A sum of squares for free fermions on an infinite decorated chain of four sites per cell

The c are fermion operators, and n = c†c. The number of particles is free. H is the sum of h over all shifts of the site numbers by multiples of 4. Enclose the ground-state energy per cell, e₀, for
  (a) h = n₁ − n₂ − 2n₃ − 2n₄ − (c†₁c₃ + c†₁c₄ + c†₁c₅ + c†₂c₃ + c†₂c₅ + h.c.)
  (b) h = n₂ + n₃ + n₄ − (c†₁c₃ + c†₁c₄ + c†₁c₅ + 2c†₂c₃ + 2c†₂c₅ + h.c.)

Bounds are rounded outwards (lower ones down, upper ones up). Percentages come from the rounded numbers as printed.

(a) The aim is to write the energy as a constant plus squares A†A, whose means cannot be negative. H is unchanged by complex conjugation and shifts. Average the ground state over the group that these generate, and write ≃ between operators that then have equal means. Then h ≃ n₁ − n₂ − 2n₃ − 2n₄ − 2c†₁c₃ − 2c†₁c₄ − 2c†₁c₅ − 2c†₂c₃ − 2c†₂c₅. Take
  A₁ = 4c₁ + 2c₂ − 2c₃ − 6c₅ + c₇ + c₈
    A₁†A₁ = 16n₁ + 4n₂ + 4n₃ + 36n₅ + n₇ + n₈ + (8c†₁c₂ − 8c†₁c₃ − 24c†₁c₅ + 4c†₁c₇ + 4c†₁c₈ − 4c†₂c₃ − 12c†₂c₅ + 2c†₂c₇ + 2c†₂c₈ + 12c†₃c₅ − 2c†₃c₇ − 2c†₃c₈ − 6c†₅c₇ − 6c†₅c₈ + c†₇c₈ + h.c.) ≃ 52n₁ + 4n₂ + 5n₃ + n₄ + 16c†₁c₂ − 28c†₁c₃ − 12c†₁c₄ − 48c†₁c₅ + 8c†₁c₇ + 8c†₁c₈ − 8c†₂c₃ − 24c†₂c₅ + 4c†₂c₇ + 4c†₂c₈ + 2c†₃c₄ + 24c†₃c₅ − 4c†₃c₇ − 4c†₃c₈
  A₂ = c†₁ − 3c†₃ + 5c†₄
    A₂†A₂ = 35 − n₁ − 9n₃ − 25n₄ + (3c†₁c₃ − 5c†₁c₄ + 15c†₃c₄ + h.c.) ≃ 35 − n₁ − 9n₃ − 25n₄ + 6c†₁c₃ − 10c†₁c₄ + 30c†₃c₄
  A₃ = 2c†₁ + 10c†₂ + 8c†₃ + 5c†₅
    A₃†A₃ = 193 − 4n₁ − 100n₂ − 64n₃ − 25n₅ − (20c†₁c₂ + 16c†₁c₃ + 10c†₁c₅ + 80c†₂c₃ + 50c†₂c₅ + 40c†₃c₅ + h.c.) ≃ 193 − 29n₁ − 100n₂ − 64n₃ − 40c†₁c₂ − 32c†₁c₃ − 20c†₁c₅ − 160c†₂c₃ − 100c†₂c₅ − 80c†₃c₅
  A₄ = 2c†₁ + c†₂ − c†₃ + 8c†₅ + 12c†₇ + 12c†₈
    A₄†A₄ = 358 − 4n₁ − n₂ − n₃ − 64n₅ − 144n₇ − 144n₈ − (2c†₁c₂ − 2c†₁c₃ + 16c†₁c₅ + 24c†₁c₇ + 24c†₁c₈ − c†₂c₃ + 8c†₂c₅ + 12c†₂c₇ + 12c†₂c₈ − 8c†₃c₅ − 12c†₃c₇ − 12c†₃c₈ + 96c†₅c₇ + 96c†₅c₈ + 144c†₇c₈ + h.c.) ≃ 358 − 68n₁ − n₂ − 145n₃ − 144n₄ − 4c†₁c₂ − 188c†₁c₃ − 192c†₁c₄ − 32c†₁c₅ − 48c†₁c₇ − 48c†₁c₈ + 2c†₂c₃ − 16c†₂c₅ − 24c†₂c₇ − 24c†₂c₈ − 288c†₃c₄ + 16c†₃c₅ + 24c†₃c₇ + 24c†₃c₈
Let W = 6A₁†A₁ + 9A₂†A₂ + 2A₃†A₃ + A₄†A₄, and compare it with the energy term by term:
operator | coefficient in W | in 180h
c†₁c₃ | 6·(−28) + 9·6 + 2·(−32) − 188 = −366 | −360
c†₁c₄ | 6·(−12) + 9·(−10) − 192 = −354 | −360
c†₁c₅ | 6·(−48) + 2·(−20) − 32 = −360 | −360
c†₂c₃ | 6·(−8) + 2·(−160) + 2 = −366 | −360
c†₂c₅ | 6·(−24) + 2·(−100) − 16 = −360 | −360
n₁ | 6·52 + 9·(−1) + 2·(−29) − 68 = 177 | 180
n₂ | 6·4 + 2·(−100) − 1 = −177 | −180
n₃ | 6·5 + 9·(−9) + 2·(−64) − 145 = −324 | −360
n₄ | 6 + 9·(−25) − 144 = −363 | −360
c†₁c₂ | 6·16 + 2·(−40) − 4 = 12 | 0
c†₁c₇ | 6·8 − 48 = 0 | 0
c†₁c₈ | 6·8 − 48 = 0 | 0
c†₂c₇ | 6·4 − 24 = 0 | 0
c†₂c₈ | 6·4 − 24 = 0 | 0
c†₃c₅ | 6·24 + 2·(−80) + 16 = 0 | 0
c†₃c₇ | 6·(−4) + 24 = 0 | 0
c†₃c₈ | 6·(−4) + 24 = 0 | 0
c†₃c₄ | 6·2 + 9·30 − 288 = −6 | 0
1 | 9·35 + 2·193 + 358 = 1059 | 0
So 180h ≃ W − 1059 + 3n₁ − 3n₂ − 36n₃ + 3n₄ − 12c†₁c₂ + 6c†₁c₃ − 6c†₁c₄ + 6c†₂c₃ + 6c†₃c₄. As ⟨W⟩ ≥ 0 and products of n's have means in [0, 1] and the other terms in [−½, ½], e₀ ≥ (−1059 − 3 − 36 − 6 − 3 − 3 − 3 − 3)/180 = −31/5 = −6.2.

For an upper bound, take the state (unnormalized; a ket lists its sites' occupations, and its own creation operators stand in the order of those sites), repeated every four sites:
  |1110⟩ − |1101⟩ − 4|1011⟩ − |0111⟩ on sites 2, 5, 7 and 8, with ⟨c†₅c₇⟩ = ⟨c†₅c₈⟩ = ⟨c†₂c₅⟩ = 4/19, ⟨n₅⟩ = 3/19, ⟨n₂⟩ = ⟨n₇⟩ = ⟨n₈⟩ = 18/19
The blocks are created one after another. Between two of them, hopping has mean 0, and densities are independent. This gives −6·(4/19) = −24/19 from the hopping and 3/19 − 5·(18/19) = −87/19 from the site terms. So ⟨h⟩ = −111/19 ≤ −5.8421.

Hence −6.2 ≤ e₀ ≤ −5.8421, a gap of 28% of the energy that the trial state gains by hopping (1.263). A ring of 12 sites gives −5.935 (uncertified).

(b) Average as before. Then h ≃ n₂ + n₃ + n₄ − 2c†₁c₃ − 2c†₁c₄ − 2c†₁c₅ − 4c†₂c₃ − 4c†₂c₅. Take
  A₁ = c₁ + 3c₃ − 7c₅ + 11c₈
    A₁†A₁ = n₁ + 9n₃ + 49n₅ + 121n₈ + (3c†₁c₃ − 7c†₁c₅ + 11c†₁c₈ − 21c†₃c₅ + 33c†₃c₈ − 77c†₅c₈ + h.c.) ≃ 50n₁ + 9n₃ + 121n₄ + 6c†₁c₃ − 154c†₁c₄ − 14c†₁c₅ + 22c†₁c₈ − 42c†₃c₅ + 66c†₃c₈
  A₂ = 2c₁ − 3c₃ + 2c₅ − 2c₈
    A₂†A₂ = 4n₁ + 9n₃ + 4n₅ + 4n₈ − (6c†₁c₃ − 4c†₁c₅ + 4c†₁c₈ + 6c†₃c₅ − 6c†₃c₈ + 4c†₅c₈ + h.c.) ≃ 8n₁ + 9n₃ + 4n₄ − 12c†₁c₃ − 8c†₁c₄ + 8c†₁c₅ − 8c†₁c₈ − 12c†₃c₅ + 12c†₃c₈
  A₃ = 3c₁ + 8c₂ − 7c₃ − 5c₅ + c₈
    A₃†A₃ = 9n₁ + 64n₂ + 49n₃ + 25n₅ + n₈ + (24c†₁c₂ − 21c†₁c₃ − 15c†₁c₅ + 3c†₁c₈ − 56c†₂c₃ − 40c†₂c₅ + 8c†₂c₈ + 35c†₃c₅ − 7c†₃c₈ − 5c†₅c₈ + h.c.) ≃ 34n₁ + 64n₂ + 49n₃ + n₄ + 48c†₁c₂ − 42c†₁c₃ − 10c†₁c₄ − 30c†₁c₅ + 6c†₁c₈ − 112c†₂c₃ − 80c†₂c₅ + 16c†₂c₈ + 70c†₃c₅ − 14c†₃c₈
  A₄ = 3c†₁ + 4c†₂ + 3c†₃ + 4c†₅ + c†₈
    A₄†A₄ = 51 − 9n₁ − 16n₂ − 9n₃ − 16n₅ − n₈ − (12c†₁c₂ + 9c†₁c₃ + 12c†₁c₅ + 3c†₁c₈ + 12c†₂c₃ + 16c†₂c₅ + 4c†₂c₈ + 12c†₃c₅ + 3c†₃c₈ + 4c†₅c₈ + h.c.) ≃ 51 − 25n₁ − 16n₂ − 9n₃ − n₄ − 24c†₁c₂ − 18c†₁c₃ − 8c†₁c₄ − 24c†₁c₅ − 6c†₁c₈ − 24c†₂c₃ − 32c†₂c₅ − 8c†₂c₈ − 24c†₃c₅ − 6c†₃c₈
Let W = A₁†A₁ + A₂†A₂ + 3A₃†A₃ + 6A₄†A₄:
operator | in W | in 120h
c†₁c₃ | 6 − 12 + 3·(−42) + 6·(−18) = −240 | −240
c†₁c₄ | −154 − 8 + 3·(−10) + 6·(−8) = −240 | −240
c†₁c₅ | −14 + 8 + 3·(−30) + 6·(−24) = −240 | −240
c†₂c₃ | 3·(−112) + 6·(−24) = −480 | −480
c†₂c₅ | 3·(−80) + 6·(−32) = −432 | −480
n₂ | 3·64 + 6·(−16) = 96 | 120
n₃ | 9 + 9 + 3·49 + 6·(−9) = 111 | 120
n₄ | 121 + 4 + 3 + 6·(−1) = 122 | 120
n₁ | 50 + 8 + 3·34 + 6·(−25) = 10 | 0
c†₁c₈ | 22 − 8 + 3·6 + 6·(−6) = −4 | 0
c†₃c₅ | −42 − 12 + 3·70 + 6·(−24) = 12 | 0
c†₃c₈ | 66 + 12 + 3·(−14) + 6·(−6) = 0 | 0
c†₁c₂ | 3·48 + 6·(−24) = 0 | 0
c†₂c₈ | 3·16 + 6·(−8) = 0 | 0
1 | 6·51 = 306 | 0
So 120h ≃ W − 306 − 10n₁ + 24n₂ + 9n₃ − 2n₄ + 4c†₁c₈ − 48c†₂c₅ − 12c†₃c₅. Thus e₀ ≥ (−306 − 10 − 2 − 2 − 24 − 6)/120 = −35/12 ≥ −2.9167.

For an upper bound, take the state, repeated every four sites:
  3|1000⟩ + 2|0100⟩ + 3|0010⟩ + |0001⟩ on sites 2, 3, 5 and 8, with ⟨c†₅c₈⟩ = 3/23, ⟨c†₂c₃⟩ = 6/23, ⟨c†₂c₅⟩ = ⟨n₂⟩ = 9/23, ⟨n₃⟩ = 4/23, ⟨n₈⟩ = 1/23
This gives −2·(3/23) − 4·(6/23) − 4·(9/23) = −66/23 from the hopping and 9/23 + 4/23 + 1/23 = 14/23 from the site terms. So ⟨h⟩ = −52/23 ≤ −2.2608.

Hence −2.9167 ≤ e₀ ≤ −2.2608, a gap of 23% of the energy that the trial state gains by hopping (2.870). A ring of 12 sites gives −2.516.